What an optimal T2′ certificate looks like

Example 1: NCl at 1.36 Å (triplet), in 3-21G

NCl, with its nuclei 1.36 Å apart along z. We keep 12 electrons in 16 delocalized ROHF/3-21G orbitals of the triplet, and freeze 12 core electrons. They are named by their main parts. Filled in Hartree–Fock: 1 = σ(N–Cl) + s(Cl), 2 = sp(N) − s(Cl), 3 = πx(N–Cl), 4 = πy(N–Cl), 5 = sp(N) − σ(N–Cl) + s(Cl). Half filled: 6 = πx*(N–Cl), 7 = πy*(N–Cl). Empty: 8 = σ*(N–Cl). Outer (empty, and beyond the valence shells): 9–12 = s, px, py, pz on N; 13–16 = s, px, py, pz on Cl.

H is the Hamiltonian in these orbitals, defined by its integrals rounded to doubles, and E₀ is its lowest triplet energy, in this finite basis and not the continuum. Energies are in millihartree, measured from the Hartree–Fock energy, rounded to −511.20517 hartree. Hartree–Fock means the solution that our iterations reach, which need not be the lowest. Bounds are proved, rounding errors included, and other numbers are only computed. The bounds are rounded outwards, and the windows between them come from the printed numbers. A solve can stop short of its optimum, usually by under 0.1 millihartree, so two solves of the same program can differ slightly.

A lower bound L comes from a semidefinite program that writes H − L as a sum of squares, plus terms that vanish at this electron number and spin. The P, Q and G conditions supply the squares O†O in which O is a sum of terms a_p a_q (P), of terms a†_p a†_q (Q), or of terms a†_p a_q and a constant (G). The T2′ condition supplies (C + u)†(C + u) + (C + v)(C + v)†, whose three-body parts cancel. Here C is a sum of cubic terms a†_p a_q a_r, and u and v are sums of single annihilators. We take the state with S_z = S, and use the terms of T2′ that change S_z by ½. The dual program minimizes the energy over one- and two-electron density matrices that give the vanishing terms a zero mean and no allowed square a negative one. No real state need have these relaxed density matrices. A square's mean is a quadratic form in its coefficients, so each condition says that this form's matrix has no negative eigenvalue. To write it, we normal-order the terms with respect to Hartree–Fock, and count distinct products of spin-orbital operators as orthonormal.

An upper bound comes from a trial state, for which we try two or more choices of orbitals and starting point, suggested by a rough solve with T2′, and keep the most promising. Apart from the bound, we compute the state's second-order perturbation correction, from a random sample of its terms if there are too many to sum. After the rough solve, each solve starts near the trial state's density matrices or from an earlier solution, so a relaxed value that hardly affects the lower bound can stay too close to the trial state's.

A selected-CI trial state of about 500,000 determinants in localized orbitals gives E₀ ≤ −125.1, and second-order perturbation theory would lower its energy by 0.02. P, Q and G give E₀ ≥ −154.7, so the window between the bounds is 29.6 wide. Adding T2′ gives E₀ ≥ −125.8, a window of 0.7.

Where the energy is. The pair energy of two occupied orbitals is the mean of the terms of H that move an electron from each into the empty orbitals.
pair (a selection) | in the trial state | relaxed, with P, Q and G | relaxed, with T2′ too
1,1 | −4.2 | −6.4 | −4.2
1,3 | −2.8 | −4.8 | −2.8
1,5 | −4.9 | −4.7 | −4.9
2,2 | −3.9 | −5.6 | −3.9
2,3 | −3.1 | −4.1 | −3.2
2,5 | −6.1 | −7.8 | −6.1
3,4 | −3.9 | −4.5 | −3.9
5,5 | −9.6 | −11.9 | −9.6
5,6 | −5.5 | −6.0 | −5.5

Where the slack is. The certificate isn't unique, since a conserved quantity such as N̂ times an annihilator can be moved between C and u and v. We move all of those out of C, which makes its coefficients traceless. A block's weight is the sum of its squared coefficients, its rank counts its orthogonal squares that weigh over 1 millihartree, and its slack is the mean of its squares in the trial state. The slacks add up to the window, apart from rounding. With T2′, the ranks can depend on how many squares our solver starts with, and need not be what the optimum requires. With P, Q and G alone:
block | rank | weight | slack
same-spin P | 76 | 9700 | 2.58
opposite-spin P | 87 | 10000 | 3.62
same-spin Q | 7 | 390 | 0.53
opposite-spin Q | 17 | 2000 | 2.62
spin-conserving G | 104 | 22000 | 16.16
spin-flip G | 75 | 5900 | 3.91
With T2′:
block | rank | weight | slack
same-spin P | 24 | 550 | 0.00
opposite-spin P | 31 | 1400 | 0.01
same-spin Q | 0 | under 1 | 0.00
opposite-spin Q | 4 | 190 | 0.01
spin-conserving G | 21 | 1300 | 0.10
spin-flip G | 21 | 260 | 0.00
T2′ | 32 | 24000 | 0.47

Dressed annihilators. The Hartree–Fock state is annihilated by a_s if s is empty and by a†_s if s is filled. So call a_s the leading term of s, in u if s is empty and in v if it is filled. Let Z be the Gram matrix of the T2′ squares' coefficients, and let W be its block on the leading terms. Column s of Z W⁻¹ defines a square τ_s with the coefficient 1 on the leading term of s and 0 on the other leading terms. With no repulsion, W could be f − μ on the empty orbitals and μ − f on the filled ones, for the Fock matrix f and a Fermi level μ. The table compares them, for the valence orbitals and one outer orbital of each type. It then gives, in thousandths, the trial state's mean of the leading term's square alone (n_s or 1 − n_s, for one spin), its mean of τ_s, and the mean of τ_s at the relaxed density matrices of P, Q and G, where a negative value is a violation. We start the solver with each W_ss near |f_ss − μ|. We stop it once the bound has settled, so a W_ss that hardly affects the bound can still be well off its optimal value.
orbital (a selection) | f_ss | W_ss | leading term alone | τ_s | τ_s, relaxed
1↑ | −1489 | 1242 | 4.6 | 0.02 | −1.9
1↓ | −1398 | 947 | 6.1 | 0.04 | −3.9
2↑ | −943 | 783 | 6.2 | 0.04 | −3.2
2↓ | −821 | 442 | 9.6 | 0.08 | −6.0
3↑ | −657 | 501 | 5.0 | 0.03 | −2.4
3↓ | −571 | 222 | 16.7 | 0.17 | −7.1
4↑ | −657 | 501 | 5.0 | 0.03 | −2.4
4↓ | −571 | 222 | 16.7 | 0.17 | −7.1
5↑ | −616 | 467 | 12.1 | 0.07 | −3.9
5↓ | −517 | 116 | 12.2 | 0.22 | 3.1
6↑ | −458 | 251 | 7.1 | 0.04 | 0.3
6↓ | 186 | 91 | 13.4 | 0.22 | −6.4
7↑ | −458 | 251 | 7.1 | 0.04 | 0.3
7↓ | 186 | 91 | 13.4 | 0.22 | −6.4
8↑ | 525 | 182 | 15.8 | 0.14 | −5.7
8↓ | 585 | 484 | 13.0 | 0.06 | −4.6
9↑ | 2304 | 1889 | 2.5 | 0.01 | −0.5
10↑ | 1301 | 949 | 5.5 | 0.01 | −1.0
13↑ | 598 | 321 | 3.8 | 0.03 | −0.6
14↑ | 726 | 449 | 4.6 | 0.01 | −0.6

Off the diagonal, for spin up:
orbitals (a selection) | f_st | W_st
3,6 (occupied) | −117 | 75
1,2 (occupied) | −34 | 11
2,5 (occupied) | −34 | 6
1,5 (occupied) | −30 | 21
8,16 (empty) | −245 | −194
8,12 (empty) | −220 | −159
8,9 (empty) | −212 | −178
9,12 (empty) | 175 | 191

Double excitations. If the state has the amplitude t on the excitation i↑ j↓ → a↑ b↓, then to first order τ_a needs the term −t a†_b↓ a_j↓ a_i↑ and τ_i the term t a†_j↓ a_b↓ a_a↑, in order to vanish on it. First-order perturbation theory with the diagonal of f gives t = −(ai|bj)/Δ, where Δ = f_aa + f_bb − f_ii − f_jj. The trial state's counterpart is ⟨a†_a↑ a†_b↓ a_j↓ a_i↑⟩.
i,j → a,b (a selection) | (ai|bj) | Δ | first-order t | trial state | coefficient in τ_a | in τ_i
1,1 → 8,8 | 100 | 3997 | −0.025 | −0.027 | 0.021 | −0.028
1,4 → 8,7 | 55 | 2771 | −0.020 | −0.021 | 0.016 | −0.021
2,2 → 8,8 | 61 | 2874 | −0.021 | −0.026 | 0.021 | −0.028
3,3 → 14,14 | 69 | 2696 | −0.026 | −0.031 | 0.031 | −0.028
4,3 → 15,14 | 52 | 2696 | −0.019 | −0.022 | 0.022 | −0.020
5,1 → 8,8 | −51 | 3124 | 0.016 | 0.019 | −0.019 | 0.016
5,4 → 8,7 | −56 | 1898 | 0.030 | 0.042 | −0.043 | 0.038
5,5 → 8,8 | 83 | 2243 | −0.037 | −0.042 | 0.056 | −0.050
5,5 → 12,12 | 76 | 3921 | −0.019 | −0.022 | 0.024 | −0.016
6,2 → 8,6 | 24 | 1990 | −0.012 | −0.024 | 0.025 | −0.025
6,4 → 10,7 | −49 | 2516 | 0.019 | 0.019 | −0.018 | 0.016
6,5 → 10,12 | −71 | 3685 | 0.019 | 0.021 | −0.022 | 0.019
7,1 → 11,8 | −63 | 3742 | 0.017 | 0.017 | −0.017 | 0.016
7,4 → 11,7 | −56 | 2516 | 0.022 | 0.024 | −0.022 | 0.020

Other terms. These are the largest coefficients of a†_p↓ a_q↓ a_r↑ in some of the τ_s for spin up. Before each we give the integral (sr|pq), to which its product with a†_s contributes.

τ_1:
p,q,r | (sr|pq) | coefficient
9,6,10 | 21 | −0.03
9,7,11 | 21 | −0.03
15,15,8 | −44 | 0.03
14,14,8 | −44 | 0.03
9,9,8 | 82 | −0.03
1,8,8 | 100 | −0.03
4,4,8 | −38 | 0.03
3,3,8 | −38 | 0.03

τ_8:
p,q,r | (sr|pq) | coefficient
9,9,9 | −51 | 0.16
5,9,5 | 37 | 0.15
12,9,12 | −3 | 0.14
1,9,1 | −29 | 0.14
16,9,16 | 14 | 0.14
13,9,13 | 3 | 0.14
2,9,2 | −7 | 0.14
4,9,4 | 2 | 0.14

τ_13:
p,q,r | (sr|pq) | coefficient
14,13,14 | 69 | 0.07
15,13,15 | 69 | 0.07
9,9,9 | 26 | −0.07
5,9,5 | 5 | −0.07
12,9,12 | 5 | −0.06
2,9,2 | 0 | −0.06
1,9,1 | 7 | −0.06
15,9,15 | −1 | −0.06

How the squares rebuild H. The term a†_s↑ a†_p↓ a_q↓ a_r↑ has the coefficient (sr|pq) in H. The T2′ squares supply it through products of a cubic term with a single operator from u or v, which can carry any of the four indices, and through products of two cubic terms. Up to rounding, the parts in each row add up to the integral.
integral (a selection) | value | single s | single r | single p | single q | two cubic terms | P | Q and G
(1,2|1,2) | 83 | 10 | 1 | 32 | 1 | 6 | 0 | 34
(1,8|1,8) | 100 | 35 | 7 | 29 | 15 | 1 | 0 | 12
(2,5|2,5) | 118 | 28 | 12 | 30 | 10 | 24 | 0 | 15
(2,5|4,7) | 73 | 19 | 2 | 20 | 9 | 18 | 0 | 6
(2,5|8,5) | −83 | −7 | −1 | −48 | −5 | −15 | 0 | −8
(4,7|4,7) | 79 | 22 | 2 | 24 | 8 | 18 | 0 | 6
(5,12|5,12) | 76 | 8 | 24 | 1 | 30 | 0 | 3 | 10
(6,10|6,10) | 136 | 12 | 43 | 1 | 58 | 4 | 2 | 15
(6,10|7,11) | 106 | 9 | 33 | 1 | 42 | 6 | 0 | 15
(8,12|8,12) | 72 | 0 | 28 | 1 | 30 | 3 | 7 | 4
(9,10|9,10) | 87 | 20 | 5 | 10 | 12 | 16 | 23 | 0

Example 2: BeN at 2.10 Å (doublet), in 6-31G*

The definitions and methods carry over from above, with every symbol now referring to this example.

BeN, with its nuclei 2.10 Å apart along z. We keep 7 electrons in 26 localized ROHF/6-31G* orbitals of the doublet, and freeze 4 core electrons. Filled in Hartree–Fock: 1 = σ(Be–N), 2 = s(N), 3 = px(N). Half filled: 4 = py(N). Empty: 5 = px(Be), 6 = py(Be), 7 = pz(Be), 8 = σ*(Be–N). Outer (empty, and beyond the valence shells): 9–17 = s, px, py, pz, dxy, dyz, dz², dxz, dx²−y² on Be; 18–26 = s, px, py, pz, dxy, dyz, dz², dxz, dx²−y² on N.

H is the Hamiltonian in these orbitals, defined by its integrals rounded to doubles, and E₀ is its lowest doublet energy, in this finite basis and not the continuum. Energies are in millihartree, measured from the Hartree–Fock energy, rounded to −68.83132 hartree.

A selected-CI trial state of about 1 million determinants in natural orbitals gives E₀ ≤ −243.0, and second-order perturbation theory would lower its energy by less than 0.01. P, Q and G give E₀ ≥ −293.8, so the window between the bounds is 50.8 wide. Adding T2′ gives E₀ ≥ −246.0, a window of 3.0.

Where the energy is.
pair (a selection) | in the trial state | relaxed, with P, Q and G | relaxed, with T2′ too
1,1: σ(Be–N), σ(Be–N) | −9.7 | −23.3 | −10.9
1,2: σ(Be–N), s(N) | −6.2 | −8.3 | −6.4
1,3: σ(Be–N), px(N) | −5.2 | −10.5 | −5.6
1,4: σ(Be–N), py(N) | −6.6 | −10.4 | −6.9
2,2: s(N), s(N) | −9.2 | −18.7 | −9.7
2,3: s(N), px(N) | −8.2 | −12.9 | −8.4
2,4: s(N), py(N) | −8.0 | −12.6 | −8.3
3,3: px(N), px(N) | −0.1 | −3.4 | −0.3
3,4: px(N), py(N) | −6.6 | −11.7 | −6.9
4,4: py(N), py(N) | −0.1 | −3.0 | −0.2

Where the slack is. With P, Q and G alone:
block | rank | weight | slack
same-spin P | 476 | 75000 | 5.20
opposite-spin P | 507 | 95000 | 12.54
same-spin Q | 1 | 9.9 | 0.09
opposite-spin Q | 3 | 240 | 1.43
spin-conserving G | 119 | 32000 | 24.00
spin-flip G | 93 | 8100 | 7.45
With T2′:
block | rank | weight | slack
same-spin P | 257 | 13000 | 0.06
opposite-spin P | 255 | 23000 | 0.12
same-spin Q | 0 | under 1 | 0.00
opposite-spin Q | 0 | under 1 | 0.00
spin-conserving G | 27 | 2700 | 0.44
spin-flip G | 30 | 350 | 0.01
T2′ | 82 | 45000 | 2.25

Dressed annihilators. Here W is nearly singular, so in forming the τ_s we don't count the leading terms of 3↑, 4↑, 8↑, 3↓, 4↓ and 8↓.
orbital (a selection) | f_ss | W_ss | leading term alone | τ_s | τ_s, relaxed
1↑ σ(Be–N) | −367 | 62 | 266.8 | 3.53 | −28.7
1↓ σ(Be–N) | −357 | 77 | 149.8 | 3.48 | −33.9
2↑ s(N) | −955 | 389 | 19.0 | 0.61 | −10.6
2↓ s(N) | −824 | 323 | 26.0 | 0.74 | −19.3
3↑ px(N) | −399 | 3 | 182.2 | – | –
3↓ px(N) | −367 | 1 | 829.9 | – | –
4↑ py(N) | −478 | 9 | 181.8 | – | –
4↓ py(N) | 194 | 16 | 170.9 | – | –
5↑ px(Be) | 98 | 113 | 8.1 | 0.71 | −10.6
5↓ px(Be) | 100 | 61 | 5.0 | 1.31 | −11.7
6↑ py(Be) | 92 | 110 | 8.1 | 0.73 | −10.9
6↓ py(Be) | 107 | 58 | 4.4 | 1.31 | −12.0
7↑ pz(Be) | 144 | 161 | 215.0 | 0.68 | −16.6
7↓ pz(Be) | 150 | 119 | 359.7 | 0.97 | −19.9
8↑ σ*(Be–N) | 150 | 80 | 378.2 | – | –
8↓ σ*(Be–N) | 180 | 90 | 437.3 | – | –
9↑ outer s(Be) | 435 | 417 | 1.3 | 0.03 | −0.1
10↑ outer px(Be) | 420 | 360 | 0.2 | 0.02 | 0.1
13↑ outer dxy(Be) | 1032 | 862 | 0.1 | 0.01 | 0.0
18↑ outer s(N) | 1304 | 1139 | 4.2 | 0.04 | −0.4
19↑ outer px(N) | 1003 | 805 | 5.7 | 0.05 | −1.2
22↑ outer dxy(N) | 2023 | 1848 | 3.2 | 0.02 | −1.5

Off the diagonal, for spin up:
orbitals (a selection) | f_st | W_st
1,2 (occupied) | −133 | 82
15,24 (empty) | −272 | −222
15,18 (empty) | −201 | −173
18,21 (empty) | −185 | −159
8,21 (empty) | −175 | −73

Double excitations.
i,j → a,b (a selection) | (ai|bj) | Δ | first-order t | trial state | coefficient in τ_a | in τ_i
1,1 → 5,5: σ(Be–N), σ(Be–N) → px(Be), px(Be) | 58 | 922 | −0.063 | −0.035 | 0.085 | −0.034
1,1 → 6,6: σ(Be–N), σ(Be–N) → py(Be), py(Be) | 60 | 923 | −0.065 | −0.035 | 0.089 | −0.039
1,1 → 7,7: σ(Be–N), σ(Be–N) → pz(Be), pz(Be) | 64 | 1018 | −0.063 | −0.038 | 0.022 | −0.108
1,1 → 7,8: σ(Be–N), σ(Be–N) → pz(Be), σ*(Be–N) | −19 | 1048 | 0.018 | −0.022 | 0.075 | 0.069
1,2 → 8,7: σ(Be–N), s(N) → σ*(Be–N), pz(Be) | 31 | 1491 | −0.021 | −0.016 | – | −0.061
1,2 → 8,8: σ(Be–N), s(N) → σ*(Be–N), σ*(Be–N) | 1 | 1521 | −0.001 | −0.020 | – | 0.056
1,2 → 8,18: σ(Be–N), s(N) → σ*(Be–N), outer s(N) | 47 | 2681 | −0.018 | −0.016 | – | −0.024
1,2 → 23,4: σ(Be–N), s(N) → outer dyz(N), py(N) | −43 | 3407 | 0.013 | 0.017 | −0.015 | 0.030
2,2 → 6,4: s(N), s(N) → py(Be), py(N) | −22 | 2065 | 0.011 | 0.015 | −0.028 | 0.016
2,2 → 18,18: s(N), s(N) → outer s(N), outer s(N) | 79 | 4423 | −0.018 | −0.021 | 0.019 | −0.020
2,2 → 20,4: s(N), s(N) → outer py(N), py(N) | −36 | 2922 | 0.012 | 0.015 | −0.020 | 0.020
3,2 → 19,18: px(N), s(N) → outer px(N), outer s(N) | 89 | 3566 | −0.025 | −0.023 | 0.029 | –
4,1 → 6,8: py(N), σ(Be–N) → py(Be), σ*(Be–N) | 29 | 1107 | −0.026 | −0.021 | 0.082 | –
4,1 → 7,4: py(N), σ(Be–N) → pz(Be), py(N) | 1 | 1173 | −0.001 | −0.098 | −0.026 | –
4,1 → 8,4: py(N), σ(Be–N) → σ*(Be–N), py(N) | −14 | 1179 | 0.012 | 0.107 | – | –
4,2 → 7,4: py(N), s(N) → pz(Be), py(N) | −17 | 1640 | 0.010 | 0.033 | −0.027 | –
4,2 → 20,18: py(N), s(N) → outer py(N), outer s(N) | 90 | 3591 | −0.025 | −0.022 | 0.030 | –
4,2 → 24,4: py(N), s(N) → outer dz²(N), py(N) | −55 | 3648 | 0.015 | 0.019 | −0.020 | –
4,2 → 26,4: py(N), s(N) → outer dx²−y²(N), py(N) | −97 | 3518 | 0.028 | 0.023 | −0.037 | –

Other terms.

τ_5, led by px(Be):
p,q,r | (sr|pq) | coefficient
3,3,3: px(N), px(N), px(N) | −89 | −0.18
9,5,9: outer s(Be), px(Be), outer s(Be) | 20 | −0.16
19,5,19: outer px(N), px(Be), outer px(N) | 16 | −0.14
6,5,6: py(Be), px(Be), py(Be) | 19 | −0.14
22,22,3: outer dxy(N), outer dxy(N), px(N) | −86 | −0.13
15,7,5: outer dz²(Be), pz(Be), px(Be) | 1 | −0.13
26,26,3: outer dx²−y²(N), outer dx²−y²(N), px(N) | −86 | −0.13
11,5,11: outer py(Be), px(Be), outer py(Be) | 8 | −0.13

τ_6, led by py(Be):
p,q,r | (sr|pq) | coefficient
4,4,4: py(N), py(N), py(N) | −71 | −0.18
9,6,9: outer s(Be), py(Be), outer s(Be) | 21 | −0.16
20,6,20: outer py(N), py(Be), outer py(N) | 11 | −0.14
15,7,6: outer dz²(Be), pz(Be), py(Be) | 1 | −0.14
5,6,5: px(Be), py(Be), px(Be) | 19 | −0.13
3,6,3: px(N), py(Be), px(N) | 2 | −0.13
2,6,2: s(N), py(Be), s(N) | 5 | −0.13
19,6,19: outer px(N), py(Be), outer px(N) | 1 | −0.13

τ_18, led by outer s(N):
p,q,r | (sr|pq) | coefficient
20,4,18: outer py(N), py(N), outer s(N) | −99 | 0.04
19,3,18: outer px(N), px(N), outer s(N) | −97 | 0.04
18,4,20: outer s(N), py(N), outer py(N) | −3 | 0.04
18,3,19: outer s(N), px(N), outer px(N) | −2 | 0.03
20,4,2: outer py(N), py(N), s(N) | 90 | 0.03
19,3,2: outer px(N), px(N), s(N) | 89 | 0.03
21,8,2: outer pz(N), σ*(Be–N), s(N) | 80 | 0.03
4,2,20: py(N), s(N), outer py(N) | 89 | 0.03

τ_21, led by outer pz(N):
p,q,r | (sr|pq) | coefficient
21,8,8: outer pz(N), σ*(Be–N), σ*(Be–N) | 106 | 0.05
20,4,8: outer py(N), py(N), σ*(Be–N) | 89 | 0.04
19,3,8: outer px(N), px(N), σ*(Be–N) | 88 | 0.04
8,1,8: σ*(Be–N), σ(Be–N), σ*(Be–N) | 64 | 0.04
8,8,8: σ*(Be–N), σ*(Be–N), σ*(Be–N) | −161 | −0.04
21,8,21: outer pz(N), σ*(Be–N), outer pz(N) | −101 | 0.03
18,2,8: outer s(N), s(N), σ*(Be–N) | 80 | 0.03
9,9,8: outer s(Be), outer s(Be), σ*(Be–N) | −4 | 0.02

How the squares rebuild H.
integral (a selection) | value | single s | single r | single p | single q | two cubic terms | P | Q and G
(2,3|2,3) | 126 | 57 | 1 | 46 | 2 | 4 | 1 | 14
(2,3|4,22) | 95 | 11 | 1 | 0 | 66 | 4 | 2 | 12
(2,3|26,3) | 94 | 8 | 0 | 26 | −2 | 15 | 0 | 45
(2,4|2,4) | 131 | 59 | 2 | 47 | 2 | 4 | 1 | 15
(2,4|26,4) | −97 | −8 | −1 | −26 | 2 | −14 | 0 | −49
(2,8|2,8) | 114 | 40 | 6 | 37 | 7 | 10 | 3 | 12
(2,8|24,8) | 96 | 6 | 4 | 30 | −2 | 13 | 0 | 45
(3,19|3,19) | 123 | 0 | 46 | 0 | 45 | 15 | 9 | 9
(4,20|4,20) | 125 | 0 | 46 | 0 | 47 | 15 | 9 | 9
(8,21|8,21) | 106 | 0 | 41 | 0 | 40 | 7 | 12 | 6
(8,24|8,24) | 106 | 1 | 35 | 0 | 38 | 0 | 23 | 10

Example 3: triplet methylnitrene with its C–N bond stretched to 1.55 Å, in 6-31G*

The definitions and methods carry over from above, with every symbol now referring to this example.

Triplet methylnitrene (CH₃N, SMILES C[N]), with its C–N bond stretched from 1.35 to 1.55 Å. Its nuclei are fixed at these points, in Å:
C 0 0.603 0
N 0 −0.947 0
H3 −0.515 1.005 −0.891
H4 −0.515 1.005 0.891
H5 1.029 1.005 0
We keep 12 electrons in 32 localized ROHF/6-31G* orbitals of the triplet, and freeze 4 core electrons. Filled in Hartree–Fock: 1 = σ(C–N), 2 = σ(C–H3), 3 = σ(C–H4), 4 = σ(C–H5), 5 = s(N). Half filled: 6 = px(N), 7 = pz(N). Empty: 8 = σ*(C–N), 9 = σ*(C–H3), 10 = σ*(C–H4), 11 = σ*(C–H5). Outer (empty, and beyond the valence shells): 12–20 = s, px, py, pz, dxy, dyz, dz², dxz, dx²−y² on C; 21–29 = s, px, py, pz, dxy, dyz, dz², dxz, dx²−y² on N; 30 = s on H3; 31 = s on H4; 32 = s on H5.

H is the Hamiltonian in these orbitals, defined by its integrals rounded to doubles, and E₀ is its lowest triplet energy, in this finite basis and not the continuum. Energies are in millihartree, measured from the Hartree–Fock energy, rounded to −93.98641 hartree.

A selected-CI trial state of about 1 million determinants in localized orbitals gives E₀ ≤ −271.3, and second-order perturbation theory would lower its energy by 3.3. P, Q and G give E₀ ≥ −344.6, so the window between the bounds is 73.3 wide. Adding T2′ gives E₀ ≥ −277.2, a window of 5.9.

Where the energy is.
pair (a selection) | in the trial state | relaxed, with P, Q and G | relaxed, with T2′ too
1,1: σ(C–N), σ(C–N) | −24.5 | −31.7 | −24.9
1,2: σ(C–N), σ(C–H3) | −8.9 | −11.8 | −9.4
1,5: σ(C–N), s(N) | −8.8 | −9.5 | −9.2
1,7: σ(C–N), pz(N) | −10.3 | −12.7 | −10.6
2,3: σ(C–H3), σ(C–H4) | −10.3 | −13.0 | −10.8
2,7: σ(C–H3), pz(N) | −0.9 | −1.3 | −0.9
4,4: σ(C–H5), σ(C–H5) | −21.8 | −28.0 | −22.2
4,6: σ(C–H5), px(N) | −1.0 | −1.6 | −1.1
5,5: s(N), s(N) | −13.3 | −18.9 | −13.7
5,7: s(N), pz(N) | −8.9 | −10.8 | −9.2
6,7: px(N), pz(N) | −6.2 | −8.1 | −6.4

Where the slack is. With P, Q and G alone:
block | rank | weight | slack
same-spin P | 576 | 54000 | 8.33
opposite-spin P | 643 | 62000 | 15.20
same-spin Q | 0 | under 1 | 0.00
opposite-spin Q | 13 | 1100 | 3.02
spin-conserving G | 256 | 57000 | 38.07
spin-flip G | 205 | 16000 | 8.58
With T2′:
block | rank | weight | slack
same-spin P | 161 | 5000 | 0.01
opposite-spin P | 170 | 12000 | 0.10
same-spin Q | 0 | under 1 | 0.00
opposite-spin Q | 1 | 9.2 | 0.00
spin-conserving G | 17 | 3000 | 0.63
spin-flip G | 6 | 97 | 0.00
T2′ | 72 | 71000 | 5.05

Dressed annihilators.
orbital (a selection) | f_ss | W_ss | leading term alone | τ_s | τ_s, relaxed
1↑ σ(C–N) | −799 | 568 | 23.8 | 0.47 | −11.3
1↓ σ(C–N) | −723 | 323 | 29.5 | 0.72 | 1.1
2↑ σ(C–H3) | −691 | 478 | 16.0 | 0.40 | −7.8
2↓ σ(C–H3) | −678 | 317 | 18.6 | 0.61 | −8.3
3↑ σ(C–H4) | −691 | 478 | 16.0 | 0.40 | −7.8
3↓ σ(C–H4) | −678 | 317 | 18.6 | 0.61 | −8.3
4↑ σ(C–H5) | −691 | 478 | 16.0 | 0.39 | −7.8
4↓ σ(C–H5) | −678 | 317 | 18.6 | 0.59 | −8.3
5↑ s(N) | −887 | 693 | 11.5 | 0.29 | −5.2
5↓ s(N) | −659 | 267 | 20.8 | 0.54 | 8.3
6↑ px(N) | −505 | 272 | 14.4 | 0.35 | −0.1
6↓ px(N) | 207 | 42 | 10.0 | 0.78 | 2.0
7↑ pz(N) | −505 | 272 | 14.4 | 0.35 | 0.0
7↓ pz(N) | 207 | 42 | 10.0 | 0.74 | 1.9
8↑ σ*(C–N) | 457 | 148 | 24.1 | 0.61 | −9.7
8↓ σ*(C–N) | 509 | 364 | 22.2 | 0.31 | −6.7
9↑ σ*(C–H3) | 603 | 310 | 11.7 | 0.31 | −3.2
9↓ σ*(C–H3) | 613 | 487 | 11.0 | 0.18 | −1.9
10↑ σ*(C–H4) | 603 | 310 | 11.7 | 0.31 | −3.2
10↓ σ*(C–H4) | 613 | 487 | 11.0 | 0.18 | −1.9
11↑ σ*(C–H5) | 603 | 310 | 11.7 | 0.30 | −3.2
11↓ σ*(C–H5) | 613 | 487 | 11.0 | 0.18 | −1.9
12↑ outer s(C) | 1326 | 1051 | 0.7 | 0.05 | −0.2
13↑ outer px(C) | 848 | 616 | 2.2 | 0.10 | −0.7
16↑ outer dxy(C) | 2153 | 1802 | 1.7 | 0.06 | −1.1
21↑ outer s(N) | 1354 | 1034 | 3.5 | 0.07 | −0.6
22↑ outer px(N) | 943 | 673 | 5.7 | 0.09 | −0.4
25↑ outer dxy(N) | 2089 | 1746 | 2.8 | 0.06 | −1.6
30↑ outer s(H3) | 925 | 665 | 1.4 | 0.09 | 0.2

Off the diagonal, for spin up:
orbitals (a selection) | f_st | W_st
1,5 (occupied) | −276 | 243
2,3 (occupied) | −102 | 88
1,4 (occupied) | −88 | 70
4,6 (occupied) | −47 | 36
11,32 (empty) | 405 | 332
17,26 (empty) | 340 | 314
20,29 (empty) | −323 | −305
23,29 (empty) | −304 | −280

Double excitations.
i,j → a,b (a selection) | (ai|bj) | Δ | first-order t | trial state | coefficient in τ_a | in τ_i
1,1 → 8,8: σ(C–N), σ(C–N) → σ*(C–N), σ*(C–N) | 170 | 2488 | −0.068 | −0.092 | 0.102 | −0.087
1,3 → 8,10: σ(C–N), σ(C–H4) → σ*(C–N), σ*(C–H4) | 40 | 2547 | −0.016 | −0.017 | 0.021 | −0.016
1,5 → 8,8: σ(C–N), s(N) → σ*(C–N), σ*(C–N) | −11 | 2424 | 0.005 | 0.018 | −0.027 | 0.019
1,5 → 8,21: σ(C–N), s(N) → σ*(C–N), outer s(N) | 58 | 3346 | −0.017 | −0.019 | 0.022 | −0.019
2,2 → 9,9: σ(C–H3), σ(C–H3) → σ*(C–H3), σ*(C–H3) | 153 | 2585 | −0.059 | −0.079 | 0.079 | −0.069
3,1 → 10,8: σ(C–H4), σ(C–N) → σ*(C–H4), σ*(C–N) | 40 | 2526 | −0.016 | −0.017 | 0.019 | −0.013
3,2 → 10,9: σ(C–H4), σ(C–H3) → σ*(C–H4), σ*(C–H3) | 41 | 2585 | −0.016 | −0.017 | 0.019 | −0.013
4,3 → 11,10: σ(C–H5), σ(C–H4) → σ*(C–H5), σ*(C–H4) | 41 | 2585 | −0.016 | −0.017 | 0.019 | −0.013
4,4 → 32,32: σ(C–H5), σ(C–H5) → outer s(H5), outer s(H5) | 70 | 3222 | −0.022 | −0.025 | 0.022 | −0.021
5,1 → 8,8: s(N), σ(C–N) → σ*(C–N), σ*(C–N) | −11 | 2576 | 0.004 | 0.018 | −0.025 | 0.021
5,1 → 21,8: s(N), σ(C–N) → outer s(N), σ*(C–N) | 58 | 3473 | −0.017 | −0.019 | 0.020 | −0.014
5,5 → 8,8: s(N), s(N) → σ*(C–N), σ*(C–N) | 45 | 2512 | −0.018 | −0.025 | 0.028 | −0.033
5,5 → 21,21: s(N), s(N) → outer s(N), outer s(N) | 83 | 4331 | −0.019 | −0.025 | 0.025 | −0.018
5,5 → 23,23: s(N), s(N) → outer py(N), outer py(N) | 53 | 3778 | −0.014 | −0.019 | 0.021 | −0.014
5,5 → 25,6: s(N), s(N) → outer dxy(N), px(N) | −56 | 3842 | 0.015 | 0.020 | −0.021 | 0.020
6,1 → 8,6: px(N), σ(C–N) → σ*(C–N), px(N) | −28 | 1892 | 0.015 | 0.034 | −0.035 | 0.032
6,1 → 22,8: px(N), σ(C–N) → outer px(N), σ*(C–N) | 77 | 2680 | −0.029 | −0.030 | 0.034 | −0.023
6,5 → 22,21: px(N), s(N) → outer px(N), outer s(N) | 88 | 3538 | −0.025 | −0.027 | 0.030 | −0.021
6,5 → 22,23: px(N), s(N) → outer px(N), outer py(N) | −44 | 3235 | 0.014 | 0.018 | −0.020 | 0.016
6,5 → 27,6: px(N), s(N) → outer dz²(N), px(N) | −52 | 3420 | 0.015 | 0.020 | −0.021 | 0.017
7,5 → 26,8: pz(N), s(N) → outer dyz(N), σ*(C–N) | −51 | 3762 | 0.014 | 0.016 | −0.017 | 0.020
7,5 → 27,7: pz(N), s(N) → outer dz²(N), pz(N) | 101 | 3420 | −0.030 | −0.036 | 0.039 | −0.034
7,5 → 28,6: pz(N), s(N) → outer dxz(N), px(N) | 88 | 3310 | −0.027 | −0.032 | 0.035 | −0.029

Other terms.

τ_5, led by s(N):
p,q,r | (sr|pq) | coefficient
6,25,5: px(N), outer dxy(N), s(N) | −73 | 0.12
7,26,5: pz(N), outer dyz(N), s(N) | −73 | 0.12
5,7,7: s(N), pz(N), pz(N) | 114 | −0.11
5,6,6: s(N), px(N), px(N) | 114 | −0.11
21,6,22: outer s(N), px(N), outer px(N) | 33 | −0.10
21,7,24: outer s(N), pz(N), outer pz(N) | 33 | −0.10
5,5,8: s(N), s(N), σ*(C–N) | 58 | −0.10
21,22,6: outer s(N), outer px(N), px(N) | 86 | −0.09

τ_8, led by σ*(C–N):
p,q,r | (sr|pq) | coefficient
5,5,1: s(N), s(N), σ(C–N) | −153 | −0.15
5,5,5: s(N), s(N), s(N) | 58 | 0.14
6,6,1: px(N), px(N), σ(C–N) | −151 | −0.13
7,7,1: pz(N), pz(N), σ(C–N) | −151 | −0.13
28,28,1: outer dxz(N), outer dxz(N), σ(C–N) | −136 | −0.13
1,8,1: σ(C–N), σ*(C–N), σ(C–N) | 170 | 0.13
29,8,29: outer dx²−y²(N), σ*(C–N), outer dx²−y²(N) | 49 | 0.12
27,7,26: outer dz²(N), pz(N), outer dyz(N) | −42 | −0.12

How the squares rebuild H.
integral (a selection) | value | single s | single r | single p | single q | two cubic terms | P | Q and G
(1,8|1,8) | 170 | 45 | 18 | 25 | 39 | 22 | 3 | 18
(4,11|4,11) | 153 | 32 | 28 | 19 | 42 | 6 | 14 | 11
(5,6|5,6) | 114 | 70 | 3 | 22 | 8 | 4 | 1 | 7
(5,6|21,22) | 86 | 55 | 8 | 4 | 5 | 9 | 1 | 3
(5,6|29,6) | 87 | 15 | 31 | 23 | 3 | 9 | 0 | 5
(5,7|6,28) | 88 | 41 | 5 | 1 | 30 | 6 | 1 | 4
(5,7|27,7) | 101 | 17 | 39 | 25 | 3 | 10 | 0 | 7
(5,21|6,22) | 88 | 18 | 26 | 1 | 26 | 4 | 4 | 10
(6,22|6,22) | 124 | 10 | 38 | 1 | 50 | 6 | 8 | 12
(7,27|7,27) | 121 | 6 | 50 | 1 | 46 | 1 | 9 | 7
(11,32|11,32) | 87 | −2 | −4 | −2 | 1 | −7 | 101 | −1